A ground-state bootstrap for a spin-½ chain with XIZ, ZIX, XYY, YYX and ZZ terms

Each site n ∈ ℤ has a spin ½, with Pauli matrices Xₙ, Yₙ, Zₙ, and

H = Σₙ [−XₙZₙ₊₂ − ZₙXₙ₊₂ − 2 (XₙYₙ₊₁Yₙ₊₂ + YₙYₙ₊₁Xₙ₊₂) − 0.5 ZₙZₙ₊₁].

Without a trial state, bound ⟨XₙYₙ₊₁Yₙ₊₂⟩ and the energy per site, e, in every translation-invariant ground state.

Bounds are rounded outwards (lower ones down, upper ones up). Widths and percentages come from the printed bounds.

A ground state is stationary and no local operator A can lower its energy, so ⟨[H, A]⟩ = 0 and ⟨A†[H, A]⟩ ≥ 0. Here

[H, Xₙ] = 2i(−0.5Zₙ₋₁Yₙ − 0.5YₙZₙ₊₁ − Xₙ₋₂Yₙ − YₙXₙ₊₂ + 2Xₙ₋₂Yₙ₋₁Zₙ + 2Xₙ₋₁ZₙYₙ₊₁ + 2Yₙ₋₁ZₙXₙ₊₁ + 2ZₙYₙ₊₁Xₙ₊₂),
[H, Yₙ] = 2i(0.5Zₙ₋₁Xₙ + 0.5XₙZₙ₊₁ + Xₙ₋₂Xₙ − Zₙ₋₂Zₙ + XₙXₙ₊₂ − ZₙZₙ₊₂ − 2Yₙ₋₂Yₙ₋₁Zₙ − 2ZₙYₙ₊₁Yₙ₊₂),
[H, Zₙ] = 2i(Zₙ₋₂Yₙ + YₙZₙ₊₂ − 2Xₙ₋₂Yₙ₋₁Xₙ + 2Yₙ₋₂Yₙ₋₁Yₙ − 2Xₙ₋₁XₙYₙ₊₁ − 2Yₙ₋₁XₙXₙ₊₁ − 2XₙYₙ₊₁Xₙ₊₂ + 2YₙYₙ₊₁Yₙ₊₂).

A semidefinite program over locally translation-invariant density matrices on four spins gives only ⟨XₙYₙ₊₁Yₙ₊₂⟩ ≥ −0.708. Each line adds one equation, or the real part of one inequality, rescaled and with its strings translated to the origin. It was picked for its gain and brevity, from up to 12 violated ones tried at that step. Its value at the previous optimum and the program's new bound follow.
- A = Z₁ + 2iZ₁Y₂: ⟨X₁Z₂ + Z₁X₂ − 4Z₁Z₂ + 4X₁X₃ − 13X₁Z₃ − 13Z₁X₃ − 4Z₁Z₃ − 38X₁Y₂Y₃ − 22Y₁Y₂X₃ + 4Y₁Y₂Z₃ − 4Z₁Y₂Y₃⟩ ≤ 0 (was 26.87), and now ⟨XₙYₙ₊₁Yₙ₊₂⟩ ≥ −0.521.
- A = X₁X₂ − 3X₁Z₂: ⟨3X₁Z₂ − 3Z₁X₂ + 20Z₁Z₂ + 12X₁X₃ + 40X₁Z₃ + 40Z₁X₃ + 12Z₁Z₃ + 116X₁Y₂Y₃ + 44Y₁Y₂X₃ − 12Y₁Y₂Z₃ + 12Z₁Y₂Y₃⟩ ≥ 0 (was −14.46), and now ⟨XₙYₙ₊₁Yₙ₊₂⟩ ≥ −0.460.
- A = Y₁X₂: ⟨4Z₁X₂ + 4X₁Z₃ + 2X₁X₂X₃ − 2X₁Y₂Y₃ − Y₁Y₂Z₃ + Z₁X₂X₃ − 2Z₁X₂Z₃ − 2Y₁Y₂X₄ + 2X₁X₃X₄ − 2Z₁Z₃X₄ − 4Y₁Y₂Z₃X₄ + 4Y₁Z₂Y₃X₄⟩ = 0 (was 3.98), and now ⟨XₙYₙ₊₁Yₙ₊₂⟩ ≥ −0.434.
- A = Y₁: ⟨X₁Z₂ + Z₁X₂ + 4X₁X₃ − 4Z₁Z₃ − 4Y₁Y₂Z₃ − 4Z₁Y₂Y₃⟩ = 0 (was 0.87), and now ⟨XₙYₙ₊₁Yₙ₊₂⟩ ≥ −0.431.

Starting afresh from e ≤ 3.282:
- A = Y₁Y₂: ⟨Z₁Z₂ + 4X₁Z₃ + 4Z₁X₃ + 4X₁Y₂Y₃ + 4Y₁Y₂X₃⟩ ≥ 0 (was −8.41), and now e ≤ 1.090.
- A = X₂ + 3Z₂: ⟨3X₁Z₂ + 3Z₁X₂ − 2Z₁Z₂ + 12X₁X₃ − 20X₁Z₃ − 20Z₁X₃ + 12Z₁Z₃ − 116X₁Y₂Y₃ − 116Y₁Y₂X₃ + 12Y₁Y₂Z₃ + 12Z₁Y₂Y₃⟩ ≤ 0 (was 110.78), and now e ≤ 0.256.
- A = X₁ + X₂: ⟨Y₁Y₂ − 2Z₁Z₂ − 2X₁Z₃ − 2Z₁X₃ − 8X₁Y₂Y₃ + 4X₁Z₂Z₃ − 8Y₁Y₂X₃ + 4Z₁Z₂X₃⟩ ≤ 0 (was 3.20), and now e ≤ 0.239.
The short conditions tried left ⟨XₙYₙ₊₁Yₙ₊₂⟩ ≤ 0.708 almost or wholly unchanged.

The state may be averaged over complex conjugation and over the Pauli strings that commute with H, which settles many equations. With the remaining ones that fit the window (for single strings A within it), and the inequalities of all A on k adjacent spins, the bounds are as follows. Widths are those of e, relative to the estimate |e| ≈ 2.53473 from the trial state below.

spins | k | equations | ⟨XₙYₙ₊₁Yₙ₊₂⟩ | e | width / |e| | time
3 | 1 | 1 | −0.895 to 1 | −4.861 to 0.001 | 192% | 0.07 s
4 | 2 | 5 | −0.373 to 0.708 | −3.291 to −0.143 | 124% | 0.1 s
5 | 3 | 22 | 0.011 to 0.576 | −2.8760 to −1.105 | 70% | 2 s
6 | 3 | 92 | 0.041 to 0.565 | −2.871 to −1.113 | 69% | 20 s

A matrix-product state of bond dimension 32 has ⟨XₙYₙ₊₁Yₙ₊₂⟩ = 0.4311 and proves e ≤ −2.53473. On five spins:

conditions | ⟨XₙYₙ₊₁Yₙ₊₂⟩
equations only | −0.578 to 0.578
equations, k = 1 | −0.543 to 0.578
equations, k = 2 | −0.321 to 0.578
equations, k = 3 | 0.011 to 0.576
e ≤ −2.53473 only | 0.293 to 0.578
equations, k = 3, e ≤ −2.53473 | 0.338 to 0.566

The interval from commutators, of width 0.565, is 2.0 times wider than the one from the trial energy, of width 0.285. On five spins positivity alone gives e ≥ −2.8768, and commutators raise that to −2.8760, closing about 0.2% of its gap to −2.53473. Without a trial state, the best bounds are 0.041 ≤ ⟨XₙYₙ₊₁Yₙ₊₂⟩ ≤ 0.565 and −2.871 ≤ e ≤ −1.113. They come from the first table's row for six spins. The programs' certificates are not printed.